Magnetization steps of spins 1/2 on a polyhedron of 20 triangles and 3 quadrilaterals

All 15 sites have spin s = 1/2. H = Σ J Sᵢ·Sⱼ over 36 bonds:
J = 1 on the path 1–2–…–15, 1–3, 1–5, 1–9, 2–4, 2–5, 3–9, 4–6, 4–9, 4–10, 5–8, 5–9, 6–11, 7–11, 7–12, 7–13, 7–15, 8–15, 10–15, 11–14, 11–15, 12–14, 13–15
Bound the lowest energy E(S) of each total spin. With M the total Sᶻ, which M are provably the ground state's in H − hM?

Bounds on E(S) are rounded outwards (lower ones down, upper ones up), and the largest ε is rounded up. Gaps, steps and percentages come from the printed numbers.

The polarized state has E(15/2) = 36×0.25 = 9. A magnon Σ uᵢS⁻ᵢ lowers this by ε if εuᵢ = Σⱼ J sⱼ(uᵢ − uⱼ). Here Σⱼ J sⱼ is 2 on {1,2,3,6,8,10,12,13,14} and 3 on {4,5,7,9,11,15}, which leads to ε(ε² − 3ε + 1)(ε² − 5ε + 5)(ε² − 6ε + 17/2)²(ε³ − 8ε² + 20ε − 63/4)² = 0. The largest ε is the top root of ε³ − 8ε² + 20ε − 63/4, just under 3.9331 (2-fold). Magnons are bosons whose hard cores and SᶻSᶻ repulsion (J > 0) only raise the energy, so E(15/2 − k) ≥ 9 − 3.9331k, and ε is the saturation field.

For S = 11/2, split H − (48/11)M into solvable pieces and their symmetry images, whose minima add up to a lower bound. S(A) sums the spins on the sites A, and a ⊗ b → c gives the sizes of two spins and of their sum. M′ is a piece's own M:
  (3/11) S₄·S(2,3,6) − (6/11)M′ is least at 1/2 ⊗ 3/2 → 1: (3/11)×(−5/4) − (6/11)×1 = −39/44 [12 images]
  (9/22) S(1,2,3)² − (27/22)M′ is least at spin 1/2: (9/22)×(3/4) − (27/22)×(1/2) = −27/88; likewise S(12,13,14)²
  (1/11) S(1,2,5)² − (3/11)M′ is least at spin 1/2: (1/11)×(3/4) − (3/11)×(1/2) = −3/44; likewise S(1,3,9)², S(2,3,4)², S(7,12,13)², S(11,12,14)² and S(13,14,15)²
  (3/22) S(1,5,9)² − (9/22)M′ is least at spin 1/2: (3/22)×(3/4) − (9/22)×(1/2) = −9/88; likewise S(2,4,5)², S(3,4,9)², S(7,11,12)², S(7,13,15)² and S(11,14,15)²
  (4/11) S(4,5,6)² − (12/11)M′ is least at spin 1/2: (4/11)×(3/4) − (12/11)×(1/2) = −3/11; likewise S(4,9,10)², S(5,8,9)², S(6,7,11)², S(7,8,15)² and S(10,11,15)²
Bonds in several pieces get their full J: 9/11 + 2/11 = 1 on 1–2; 3×3/11 + 2/11 = 1 on 1–5; 8/11 + 3/11 = 1 on 4–5, 4–6 (and bonds equivalent by symmetry). The pieces' fields total 27/22 + 4×6/11 + 9/22 + 2×3/11 = 48/11 on 1, 2, 3, 12, 13, 14; 2×12/11 + 2×6/11 + 2×9/22 + 3/11 = 48/11 on 4, 5, 7, 9, 11, 15; 2×12/11 + 4×6/11 = 48/11 on 6, 8, 10. Subtract the squares' s(s+1) terms, 108/11. The sum is −12×39/44 − 2×27/88 − 6×3/44 − 6×9/88 − 6×3/11 − 108/11 = −261/11, so at M = S, E(S) ≥ −261/11 + (48/11)S.

A moment bound minimizes ⟨H⟩ requiring only ⟨O†O⟩ ≥ 0 for spin polynomials O of a given degree, and that S² acts as S(S+1) in the moments used. From degree 2 it also uses two facts about a sector's lowest state: ⟨[H, Sᵢ·Sⱼ×Sₖ]⟩ = 0, and ⟨[O, [H, O]]⟩ ≥ 0 for O = Σ c Sᵢ·Sⱼ. At S = 11/2 the sizes are 15 (<0.1 s) and 401 (1 s) moments. Certified bounds on E(S), with the pieces retuned for each S:
S | multiplets | magnons ≥ | pieces ≥ | degree 1 ≥ | degree 2 ≥ | trial ≤
13/2 | 14 | 5.066 | 4.636 | −3.366 | 4.903 | 5.067
11/2 | 90 | 1.133 | 0.272 | −6.416 | 1.208 | 1.341
9/2 | 350 | −2.800 | −3.858 | −8.903 | −1.842 | −1.551
7/2 | 910 | −6.733 | −7.000 | −10.834 | −4.289 | −3.951
5/2 | 1638 | −10.666 | −9.000 | −12.222 | −6.119 | −5.712
3/2 | 2002 | −14.599 | −9.000 | −13.085 | −7.326 | −6.899
1/2 | 1430 | −18.532 | −9.000 | −13.463 | −7.899 | −7.448

Relative to the spectrum's width, about 9 + 7.448 = 16.448, the worst gaps to the trial energies are 67% for magnons (at S = 1/2), 20% for pieces (at S = 5/2), 51% for degree 1 (at S = 13/2) and 2.7% for degree 2 (at S = 1/2).

M = S is lowest wherever its trial energy − hS is below the lower bound − hS′ of every other spin S′. That proves these steps below saturation:
  M = 1/2 between h = 0 and −7.326 + 7.448 = 0.122
  M = 9/2 between h = −1.551 + 4.289 = 2.738 and 1.208 + 1.551 = 2.759
  M = 11/2 between h = 1.341 + 1.842 = 3.183 and 5.066 − 1.341 = 3.725
  M = 13/2 between h = 5.067 − 1.208 = 3.859 and 9 − 5.067 = 3.933
The widest of these, at 11/15 of the full M, spans 14% of the saturation field. The table leaves M = 3/2, 5/2 and 7/2 undecided.